Two-sided Dirac bounds for a muon bound to a hollow Ca nucleus

In the continuum in three dimensions (ħ = c = 1, unit mass), the radial Dirac equations are G′ + κG/r = (1 + E − V)F and F′ − κF/r = (1 − E + V)G, with V = −0.146/1.8 for r < 1.8 and −0.146/r beyond. This models a fixed nucleus with Z = 20, with rounded parameters and no other forces, and mc² is taken as 105.7 MeV. Bound the lowest level above −1 for κ = 2 (3d3/2) and κ = −4 (4f7/2). Errors are relative to the binding energy 1 − E.

Bounds are rounded outwards (lower ones down, upper ones up), and one tabulated value of L is rounded up to stay above its bound. Errors come from the printed numbers; those marked "under" are worst cases, rounded up.

Eliminating F shows that Q = ∫[(G′ + κG/r)²/(1 + E − V) + (1 − E + V)G²] dr vanishes on an eigenfunction. Its denominator is positive for E > −1, as V ≤ 0. Completing the square with any guess y(r) for −F/G gives Q ≥ ∫(1 + y²)(L − E)G² dr, where L = V + (1 − y² + y′ − 2κy/r)/(1 + y²). So E ≥ inf L. Since Q falls as E rises, any G with Q < 0 at a trial energy under 1 puts a level below it (Talman's minimax). Averages are taken in G². From a simple start, and with coefficients from convex optimization, each step adds the term that does best and can be rounded and proved in interval arithmetic, with near ties going to the shorter formula. A few of the others, picked by rank, are compared with it, using unrounded and uncertified optima. The tables give L at a few radii, the lower bound's error, and the time to round and prove it. Errors are measured from the middle of a validated node count's interval.

Take κ = 2 (3d3/2).
1. With y = −2.4/r + 0.0233, y′ − 4y/r = 12/r² − 0.0932/r and L ≥ 0.998788, tightest at r ≈ 61.
2. Adding r/(4 + r²) removes 99% of the error. That gain would be 97% as large with 1/(2 + r) and 50% with r/(50 + r). With y = −1.5/r + 0.02433 − 0.99539r/(4 + r²), y′ − 4y/r = 7.5/r² − 0.09732/r + 0.99539(12 + 5r²)/(4 + r²)² and L ≥ 0.99881333, tightest at r ≈ 77.
3. Adding 1/(2 + r) removes 99% of the error. That gain would be 97% as large with r/√(100 + r²) and 55% with r/(50 + r). With y = −2.289/r + 0.0243622 − 0.0967926r/(4 + r²) − 0.114807/(2 + r), y′ − 4y/r = 11.445/r² − 0.0974488/r + 0.0967926(12 + 5r²)/(4 + r²)² + 0.114807(8 + 5r)/(r(2 + r)²) and L ≥ 0.9988136656, tightest at r ≈ 60.
A node count gives 0.9988136682 < E < 0.9988136683.
step | L(20) | L(44) | L(68) | L(99) | L(100) | error | time
1 | 0.999277 | 0.998807 | 0.998790 | 0.998806 | 0.998807 | 2.2% | 70 ms
2 | 0.99881461 | 0.99881373 | 0.99881336 | 0.99881344 | 0.99881345 | 0.029% | 0.2 s
3 | 0.9988136676 | 0.9988136670 | 0.9988136657 | 0.9988136673 | 0.9988136673 | 0.00022% | 0.6 s
G = r³ e^(−0.049r) has ⟨V⟩ ≈ −0.00238466665 and ⟨(5/r − 0.049)²/(1.99881369 − V)⟩ ≈ 0.00119835521, whose sum is below −0.00118631, so E ≤ 0.99881369 (0.0018%). The Schrödinger equation gives about 0.99881578, rest mass included, which these bounds exclude even without the node count.

Take κ = −4 (4f7/2). As V ≥ −0.146/r, E ≥ √(1 − (0.146/4)²) ≥ 0.9993336529908 (under 2×10⁻⁶%).
1. With y = 0.0182561 − 0.000000018r/(5 + r), y′ + 8y/r = 0.1460488/r − 0.000000018(45 + 8r)/(5 + r)² and L ≥ 0.9993336529832, tightest at r ≈ 120.
A node count gives 0.99933365298 < E < 0.99933365300.
step | L(50) | L(82) | L(120) | L(170) | L(200) | error | time
1 | 0.999333653065 | 0.999333652993 | 0.999333652984 | 0.999333652986 | 0.999333652989 | under 3×10⁻⁶% | 0.1 s
G = r⁴ e^(−0.037r) has ⟨V⟩ ≈ −0.0013505000 and ⟨0.037²/(1.99933377 − V)⟩ ≈ 0.0006842659, whose sum is below −0.00066623, so E ≤ 0.99933377 (0.018%). G = r^3.99 e^(−0.0364r) has ⟨V⟩ ≈ −0.001331929825 and ⟨(0.01/r + 0.0364)²/(1.999333654 − V)⟩ ≈ 0.000665583683, whose sum is below −0.000666346, so E ≤ 0.999333654 (0.00015%).

Without the node counts, the best bounds above put E(−4) − E(2) between 0.0549600 and 0.0549628 MeV.